The size of the ground state of a Cornell potential with a softened coupling for bottomonium, from energies alone

In the continuum in three dimensions, H = −0.2∇² + V(r), in GeV and GeV⁻¹, for two quarks of mass 5, with V(r) = −0.6(1 − e^(−4r))/r + 0.16r. Without its wavefunction, bound the ground state's kinetic energy ⟨T⟩, ⟨r²⟩, ⟨1/r⟩, the density at the origin, and the polarizability α, defined by the second-order shift −½αF² under a potential Fz. Each gap is relative to the middle of its interval.

Bounds are rounded outwards (lower ones down, upper ones up), and the least transition energy Δ is rounded down. Gaps and other percentages come from the printed numbers.

Validated node counts give −0.1556828 < E < −0.1556827 for the ground state, and put the lowest p level above 0.2533055. So every dipole transition costs at least Δ = 0.408988. The Thomas–Reiche–Kuhn sum Σ(Eₙ − E)|⟨n|z|0⟩|² = 0.2 then gives ⟨r²⟩ ≤ 0.6/Δ ≤ 1.4671 and ⟨T⟩ ≥ 3Δ/4 ≥ 0.30674 (Bertlmann–Martin).

For any f, the ground-state energy E(δ) of H + δf is concave in δ, with slope ⟨f⟩ at 0. So ⟨f⟩ lies between (E(δ) − E)/δ and (E − E(−δ))/δ, which need only lower bounds on E(±δ) and the upper bound on E. A numerical wavefunction was used to choose the size of δ, but any δ gives valid bounds.

For f = T, which changes the mass:
δ | E(δ) above | lower | E(−δ) above | upper | gap
0.1 | −0.12230 | 0.333 | −0.19284 | 0.372 | 11%
0.02 | −0.1487290 | 0.3476 | −0.1627867 | 0.3552 | 2.2%
0.004 | −0.1542802 | 0.3506 | −0.1570913 | 0.3522 | 0.46%

For f = r², H − δf is unbounded below, which gives no upper bound:
δ | E(δ) above | lower
0.02 | −0.129249 | 1.321
0.004 | −0.1502005 | 1.370
0.0008 | −0.1545774 | 1.3816

For f = 1/r:
δ | E(δ) above | lower | E(−δ) above | upper | gap
0.05 | −0.092466 | 1.264 | −0.222277 | 1.332 | 5.2%
0.01 | −0.142774 | 1.290 | −0.168727 | 1.305 | 1.2%
0.002 | −0.1530902 | 1.2962 | −0.1582807 | 1.2990 | 0.22%

For f = V′ = 0.6/r² + 0.16 + (−0.6/r² − 2.4/r)e^(−4r):
δ | E(δ) above | lower | E(−δ) above | upper | gap
0.02 | −0.137441 | 0.912 | −0.174209 | 0.927 | 1.6%
0.004 | −0.1520116 | 0.9177 | −0.1593653 | 0.9207 | 0.33%
0.0008 | −0.1549476 | 0.91887 | −0.1564183 | 0.91950 | 0.069%

From ⟨T⟩ ≤ 0.3522, Heisenberg's inequality gives ⟨r²⟩ ≥ 0.45/⟨T⟩ ≥ 1.2776, and its Coulomb version gives ⟨1/r⟩ ≤ √(⟨T⟩/0.2) ≤ 1.3271. The first is exact for a Gaussian and the second for an exponential. At the uncertified true values, ⟨T⟩ ≈ 0.35139, ⟨r²⟩ ≈ 1.3845 and ⟨1/r⟩ ≈ 1.2976, these two inequalities miss by 7.5% and 2.2%, while the sum rule misses ⟨r²⟩ by 6.0% and ⟨T⟩ by 13%.

Altogether 1.3816 ≤ ⟨r²⟩ ≤ 1.4671. Since α = 2Σ|⟨n|z|0⟩|²/(Eₙ − E), Cauchy–Schwarz with the sum rule gives α ≥ ⟨r²⟩²/0.9 ≥ 2.12 (Kirkwood), and replacing each denominator by Δ gives α ≤ 2⟨r²⟩/(3Δ) ≤ 2.40. By Schwinger's identity, |ψ(0)|² = ⟨V′⟩/(0.8π) is between 0.36560 and 0.36586.

The same steps for other parameters, each with its own small δ:
- V = −0.6(1 − e^(−r))/r + 0.16r has Δ = 0.24809 and 0.1860 ≤ ⟨T⟩ ≤ 0.1928, so 2.334 ≤ ⟨r²⟩ ≤ 2.419, which miss the uncertified 2.3873 by 2.2% and 1.3%. Concavity gives ⟨r²⟩ ≥ 2.382, so 6.30 ≤ α ≤ 6.51.